Bounds on ground-state correlations in the Hubbard model on the triangular tube at n = 1

Spin-½ electrons move on an infinite one-dimensional lattice with sites A, B and C in each cell. Each cell's bonds, with the far end's cell offset in brackets, are of two types:
  α (legs): A–A(1), B–B(1), C–C(1)
  β (rungs): A–B, A–C, B–C
Each site has four bonds.

  H = −Σ_bonds t T_ij + Σ_sites U d_i,

with T_ij = Σ_σ (c†_iσ c_jσ + h.c.), n_i = n_i↑ + n_i↓ and d_i = n_i↑ n_i↓. Here t = 1 and U = 6. There is n = 1 electron per site, and e is the ground-state energy per site. What can be proved about ⟨d(A0)⟩ and ⟨T(A0,A1)⟩ and about other local means, in any ground state averaged over the translations and point symmetries of H? Sites are named by position, so B1 is site B of cell 1.

Bounds and proved ranges are rounded outwards (lower ends down, upper ends up), and a tiny safety margin can shift even round values. Percentages and ratios come from the printed numbers.

Averaging also over spin rotations changes none of the means bounded here. The state's expectation values (moments) have the given density, and obey four more kinds of constraint. Minimizing and maximizing a mean over all symmetric moments that do so is a semidefinite program, whose dual certifies the range.

Positivity: ⟨O†O⟩ ≥ 0 for every O on one bond, and for all linear combinations of the following. Operators are taken from windows: those of radius 0 to 3, counted in bonds, around the sites A0 B0 hold 2, 7, 13 and 19 sites. The largest supplies c_i; b_i. That of radius 1 supplies S_i; {n_i, n_i²}; c_i c_i; c†_i c_j; c_i c_j; ñ_i c_j; S_i c_j; c†_i c_j c_j; S_i S_j; S_i c_l. Here a pair i, j is a bond; l is two bonds from i; ñ_i = n_i − 1; b_iσ = (2n_i,−σ − 1)c_iσ; S is the spin. Adjoints and all spin components are included. Positivity is also imposed for all O on the sites A0 B0 C0, A0 B0 A1 and A0 A1 A2. These involve 704 moments and give e ≥ −0.722.

Energy: a ground state lies below every trial state. Uncorrelated sites, filled at random so as to minimize just the on-site terms, have energy 0. A Hartree–Fock state in a doubled cell (local spins up to 0.42, hardly any net spin) gives e ≤ −0.525. Matrix-product states of bond dimension 16, 40 and 100 give e ≤ −0.519, −0.577 and −0.592. So the moments' energy is held below −0.592.

Stationarity: ⟨[H, O]⟩ = 0 for every number-conserving O. A search among O of low degree gave eleven independent equations with no new moments, raising the bound to −0.721. Examples follow. We write P_ij = c†_i↑ c†_i↓ c_j↓ c_j↑ + h.c., X_ij = Σ_σ (c†_iσ c_jσ + h.c.) n_i,−σ, Y_ij = Σ_σ (c†_iσ c_jσ + h.c.)(n_i,−σ − n_j,−σ)², S_ij = ½ c†_i σ c_j + h.c. (σ being the Pauli matrices) and R_kij = c†_k↑ c†_k↓ (c_i↓ c_j↑ + c_j↓ c_i↑) + h.c.
O = Σ_σ n_i,−σ c†_iσ c_jσ − h.c., with i = A2, j = A1, gives after merging equivalent terms
  4⟨d(A1)⟩ − ⟨n(A1) n(A2)⟩ + 4⟨S(A1)·S(A2)⟩ + 2⟨P(A1,A2)⟩ + 3⟨Y(A1,A2)⟩ + 2⟨X(A1,B2)⟩ + ⟨X(A0,A2)⟩ − ⟨n(A2) T(A1,B2)⟩ + 4⟨S(A2)·S(A1,B2)⟩ + 2⟨R(A2,A1,B2)⟩ − 0.5⟨n(A2) T(A1,A3)⟩ + 2⟨S(A2)·S(A1,A3)⟩ + ⟨R(A2,A1,A3)⟩ = 0.
From the best trial state's unrounded means these terms are about 0.29212, −0.96303, −1.15544, 0.07396, 1.60224, 0.05072, 0.02351, 0.09077, −0.09212, 0.11118, 0.03432, −0.16132 and 0.07500, with sum −0.01809. Without stationarity, the moments found at the lowest and highest ⟨d(A0)⟩ make it −1.35 and 0.99.
O = Σ_σ n_i,−σ c†_iσ c_jσ − h.c., with i = B0, j = A0, gives after merging equivalent terms
  4⟨d(A0)⟩ − ⟨n(A0) n(B0)⟩ + 4⟨S(A0)·S(B0)⟩ + 2⟨P(A0,B0)⟩ + ⟨X(A0,B0)⟩ + 3⟨Y(A0,B0)⟩ + 2⟨X(A0,B1)⟩ − 0.5⟨n(A0) T(B0,C0)⟩ + 2⟨S(A0)·S(B0,C0)⟩ + ⟨R(A0,B0,C0)⟩ − ⟨n(B0) T(A0,B1)⟩ + 4⟨S(B0)·S(A0,B1)⟩ + 2⟨R(B0,A0,B1)⟩ = 0.
From the best trial state's unrounded means these terms are about 0.29, −0.98, −0.52, 0.05, 0.21, 1.04, 0.05, −0.19, −0.09, 0.03, 0.09, −0.09 and 0.11, which cancel to two decimals. Without stationarity, the moments found at the lowest and highest ⟨d(A0)⟩ make it −0.86 and 0.83.

Stability: the state is a ground state of H − μN for some chemical potential μ, so ⟨O†[H − μN, O]⟩ ≥ 0. This is imposed for linear combinations of one-site operators from the window of radius 1. Since μ is unknown, they have to conserve N. For Hermitian O it is the sum rule ⟨[O, [H, O]]⟩ ≥ 0:
  O = d(A0) gives 2⟨X(A0,B0)⟩ + 2⟨X(A0,A1)⟩ ≥ 0;
  O = n(A0) gives 2⟨T(A0,B0)⟩ + 2⟨T(A0,A1)⟩ ≥ 0.

The table has the proved ranges as constraints are added, and then as some are weakened again.
constraints | ⟨d(A0)⟩ | ⟨T(A0,A1)⟩ | seconds
single bonds and energy | 0.002 to 0.412 | −0.409 to 2.000 | 0.1
positivity and energy | 0.031 to 0.158 | 0.320 to 1.058 | 7
+ stationarity | 0.055 to 0.147 | 0.354 to 0.964 | 7
+ stability | 0.055 to 0.147 | 0.354 to 0.964 | 7
all four, with the mean-field ceiling −0.525 | 0.046 to 0.165 | 0.259 to 1.011 | 7
no energy ceiling | 0.000 to 0.501 | −0.001 to 1.128 | 5
no energy ceiling and no stability | 0.000 to 0.501 | −1.121 to 1.128 | 5
For ⟨d(A0)⟩, stationarity narrows the range by 28%. With no ceiling it is 5.4 times as wide. For ⟨T(A0,A1)⟩, stationarity narrows the range by 17%. With no ceiling it is 1.9 times as wide, and there stability cuts 50% of the range.

With all constraints, the proved ranges are these, beside uncertified values.
mean | bonds apart | proved range | best trial state | mean field
⟨d(A0)⟩ | 0 | 0.055 to 0.147 | 0.073 | 0.072
⟨T(A0,A1)⟩ | 1 | 0.354 to 0.964 | 0.620 | 0.555
⟨T(A0,B0)⟩ | 1 | 0.162 to 0.812 | 0.411 | 0.402
⟨T(A0,B1)⟩ | 2 | −0.278 to 0.078 | −0.035 | −0.025
⟨T(A0,A2)⟩ | 2 | −0.366 to 0.491 | 0.006 | 0.000
⟨S(A0)·S(A1)⟩ | 1 | −0.424 to 0.080 | −0.289 | −0.207
⟨S(A0)·S(B0)⟩ | 1 | −0.237 to 0.115 | −0.130 | −0.102
⟨S(A0)·S(A2)⟩ | 2 | −0.516 to 0.211 | 0.115 | 0.178
⟨S(A0)·S(B1)⟩ | 2 | −0.211 to 0.150 | 0.072 | 0.090
⟨n(A0) n(B0)⟩ | 1 | 0.910 to 1.049 | 0.976 | 0.973
⟨n(A0) n(A1)⟩ | 1 | 0.873 to 1.044 | 0.963 | 0.961
⟨n(A0) n(A2)⟩ | 2 | 0.809 to 1.178 | 0.998 | 1.000
⟨n(A0) n(B1)⟩ | 2 | 0.893 to 1.090 | 0.996 | 0.998
⟨P(A0,B0)⟩ | 1 | −0.026 to 0.087 | 0.023 | 0.027
⟨P(A0,A1)⟩ | 1 | −0.026 to 0.105 | 0.037 | 0.039

The sign of the spin correlation is left open for ⟨S(A0)·S(A1)⟩, ⟨S(A0)·S(B0)⟩, ⟨S(A0)·S(A2)⟩ and ⟨S(A0)·S(B1)⟩. The ranges exclude none of the mean-field values. The energy itself is known to 22% of the 0.592 gained over the uncorrelated sites: −0.721 ≤ e ≤ −0.592.